Delsarte–Yudin and Cohn–Woo three-point bounds for 33 particles on the sphere S³ with the logarithmic repulsion −ln r

N = 33 classical particles lie on the unit sphere in ℝ⁴, and r is the chord between two. The energy E sums −ln r over all 528 pairs, and E₀ is its minimum.

Bounds are rounded outwards (lower ones down, upper ones up). The percentages that pairs and triples leave or close come from the printed bounds, and shares of the slack are rounded so that they add up.

With t = x·y = 1 − r²/2, a pair has f(t) = −½ ln(2 − 2t). The zonal polynomials of S³ are P₁ = t, P₂ = (4t² − 1)/3, P₃ = 2t³ − t, P₄ = (16t⁴ − 12t² + 1)/5, P₅ = (16t⁵ − 16t³ + 3t)/3, P₆ = (64t⁶ − 80t⁴ + 24t² − 1)/7, … By the addition theorem, each structure factor S_k = 1 + (2/33) Σ_pairs P_k(t) is a sum of squares. For h = Σ c_k P_k,
E = 544.5 c₀ − 16.5 h(1) + Σ_pairs (f − h) + 16.5 Σ_(k≥1) c_k S_k,
so E₀ ≥ 544.5 c₀ − 16.5 h(1) if h ≤ f and c₁, c₂, … ≥ 0.

Where should h touch f? The uniform moments are ⟨t^j⟩ = 0, 1/4, 0, 1/8, 0, 5/64, 0, … If S₁ to S_m vanished, a particle's 32 partners would have Σ t^j = 33⟨t^j⟩ − 1 = −1, 29/4, −1, 25/8, −1, 101/64, −1, … up to j = m. Rule m, the Gauss or Radau quadrature for these sums, puts w partners at each root t of a polynomial. As f's derivatives are nonnegative, its Hermite interpolant there is an h ≤ f. Each has c_k ≥ 0, and proves E₀ ≥ 16.5 Σ w f. The last column is the rule's own 1 + Σ w P_(m+1)(t), which no real configuration can make negative. All entries are calculated from the unrounded t and w.
m | polynomial | t (w) | f(t) | lower bound | S_(m+1)
1 | 32t + 1 | −1/32 (32) | −0.3620 | −191.2 | −9.6
2 | (t + 1)(124t − 25) | −1 (6.2), 0.202 (25.8) | −0.6931, −0.2340 | −170.6 | −10
3 | 112t² + 12t − 25 | −0.529 (15.25), 0.422 (16.75) | −0.5589, −0.07256 | −160.68 | −4.5
4 | (t + 1)(150t² − 26t − 25) | −1 (2.08), −0.331 (16.78), 0.504 (13.14) | −0.6931, −0.4894, 0.004029 | −158.38 | −3.8
5 | 38t³ + 12t² − 15t − 2 | −0.749 (6.67), −0.126 (14.85), 0.559 (10.48) | −0.6261, −0.4058, 0.06270 | −157.444 | −0.74
6 | (t + 1)(208t³ + 42t² − 78t − 7) | −1 (0.52), −0.680 (7.31), −0.087 (14.06), 0.566 (10.11) | −0.6931, −0.6061, −0.3885, 0.07063 | −157.369 | 2.8
At m = 7, 48t⁴ + 160t³ + 24t² − 60t − 7 has a root outside (−1, 1). Rule 6 has S₈ = 4.5, S₉ = −1.9, S₁₀ = 0.068, S₁₁ = 1.0, S₁₂ = 1.3. Imposing S_k ≥ 0 up to k = 22 gives −157.346.

For an explicit h of degree 5, round the nodes to −0.75, −0.75, −0.15, −0.15, 0.55, 0.55 (doubled where h is tangent). Calculated unrounded and shown to 6 decimals, f's divided differences are
order 0: −0.626381, −0.626381, −0.416455, −0.416455, 0.05268, 0.05268
order 1: 0.285714, 0.349878, 0.434783, 0.670193, 1.111111
order 2: 0.10694, 0.141507, 0.3363, 0.629884
order 3: 0.057612, 0.14984, 0.419405
order 4: 0.070945, 0.207357
order 5: 0.104933
h = −0.626381 + 0.285714(t + 0.75) + 0.10694(t + 0.75)² + 0.057612(t + 0.75)²(t + 0.15) + 0.070945(t + 0.75)²(t + 0.15)² + 0.104933(t + 0.75)²(t + 0.15)²(t − 0.55)
= −0.346914 + 0.495501t + 0.236944t² + 0.190035t³ + 0.202111t⁴ + 0.104933t⁵
= −0.262414 + 0.62331 P₁ + 0.291395 P₂ + 0.147484 P₃ + 0.06316 P₄ + 0.019675 P₅.
Here f − h = (t + 0.75)²(t + 0.15)²(t − 0.55)² f⁽⁶⁾(ξ)/720 ≥ 0, h(1) = 0.88261 and E₀ ≥ −157.45.

Could real particles follow rule 6? Call its shells A, B, C, D. The polynomials ℓ_a = Σ ℓ_ak P_k that are 1 on shell a and 0 on the others are −0.0368 − 0.2737 P₁ − 0.3316 P₂ − 1.0947 P₃, 0.3426 − 0.1182 P₁ + 1.6561 P₂ + 2.1169 P₃, 0.3009 − 0.6492 P₁ − 2.3645 P₂ − 1.4144 P₃, 0.3933 + 1.0411 P₁ + 1.04 P₂ + 0.3922 P₃. Sums of their products would be uniform averages, so a pair in shell c, at t, would carry 33 Σ ℓ_ak ℓ_bk P_k(t)/n_k − ℓ_a(1)δ_bc − ℓ_b(1)δ_ac triangles with the other sides a and b, where n_k = 1, 4, 9, 16 counts harmonics. The table uses the unrounded t and ℓ, and takes each triangle on one of its sides.
ab on c | Gram determinant | count
AA on A | −4 | 0.832
AB on A | −2.824 | −1.915
AC on A | −1.182 | 1.977
AD on A | −0.188 | −1.373
BB on A | −1.852 | 4.572
BC on A | −0.59 | −5.413
BD on A | −0.013 | 10.065
CC on A | −0.031 | 15.885
CD on A | −0.229 | 1.609
DD on A | −1.281 | −0.189
BB on B | −1.019 | −0.878
BC on B | −0.014 | 2.711
BD on B | 0.278 | 4.15
CC on B | 0.511 | 6.65
CD on B | 0.277 | 5.082
DD on B | −0.539 | 0.163
CC on C | 0.976 | 4.669
CD on C | 0.673 | 4.342
DD on C | 0.296 | 3.069
DD on D | 0.402 | 4.739
The count is negative for AB on A, AD on A, BC on A, DD on A and BB on B. The count is positive, although a negative determinant forbids the triangle, for AA on A, AC on A, BB on A, BD on A, CC on A, CD on A, BC on B and DD on B.

For three distinct particles x, y, z let u = x·y, v = x·z, p = y·z − uv and q = (1 − u²)(1 − v²). The zonal polynomials of the azimuths about x become Q₀ = 1, Q₁ = p, Q₂ = (3p² − q)/2, Q₃ = (5p³ − 3pq)/2, Q₄ = (35p⁴ − 30p²q + 3q²)/8, Q₅ = (63p⁵ − 70p³q + 15pq²)/8, … Averaged over triples, M_k[i, j] = 31⟨u^i v^j Q_k⟩ + ⟨u^(i+j) (1 − u²)^k⟩ is positive semidefinite, by the same addition theorem, and the Gram determinant requires q ≥ p². A semidefinite program adds this up to total degree D, and interval arithmetic verifies its bound.
D | moments | nearest shells t (w) with w > 0.06, uncertified | lower bound | seconds
12 | 101 | …, −0.71 (4.7), −0.31 (5.6), −0.02 (10.3), 0.55 (3.3), 0.58 (6.6) | −157.343 | 0.7
14 | 146 | …, −0.26 (7.2), −0.01 (8), 0.22 (0.6), 0.56 (7.8), 0.61 (1.9) | −157.3273 | 2.6
16 | 203 | …, −0.37 (3.3), −0.15 (7.6), 0.06 (5.3), 0.48 (0.9), 0.58 (8.9) | −157.3207 | 11

The best of 1000 numerical descents has, numerically, 5 kinds of site (12 + 8 + 6 + 6 + 1), with t from −0.904 to 0.611. Its verified energy gives −157.3207 ≤ E₀ ≤ −157.2394. Random positions average −132.00, so the correlation energy (the amount that the upper bound saves) is 25.24. Pairs alone leave 0.42% of the correlation energy. Triples close 2.8% of that at D = 12, 17.5% at D = 14 and 23.7% at D = 16, leaving 0.32%.

At D = 14 the gain over pairs (uncertified) falls to 14% without M₁, 41% without M₂ and 40% without M₃. It stays above 95% without any one of q ≥ p², M₀, M₄ and M₅. These tests don't cover the other constraints. At D = 16, S₁ to S₁₀ are 0, 0, 0, 0, 0.00080, 0.028, 3.6, 2.1, 0.28, 0.27 in the relaxed optimum (where 0 means under 10⁻⁴) and 0, 3.2×10⁻⁶, 0.0022, 0.020, 0.0099, 0.14, 3.5, 1.8, 0.13, 0.96 in the trial. On the trial, the certificate's slack comes from penalized triangles (45%), M₂ (27%), M₃ (8%), M₄ (7%), M₁ (6%) and smaller terms (7%). No pair's slack can exceed the gap, so interval bounds on it show that a ground state has every r ≥ 0.31.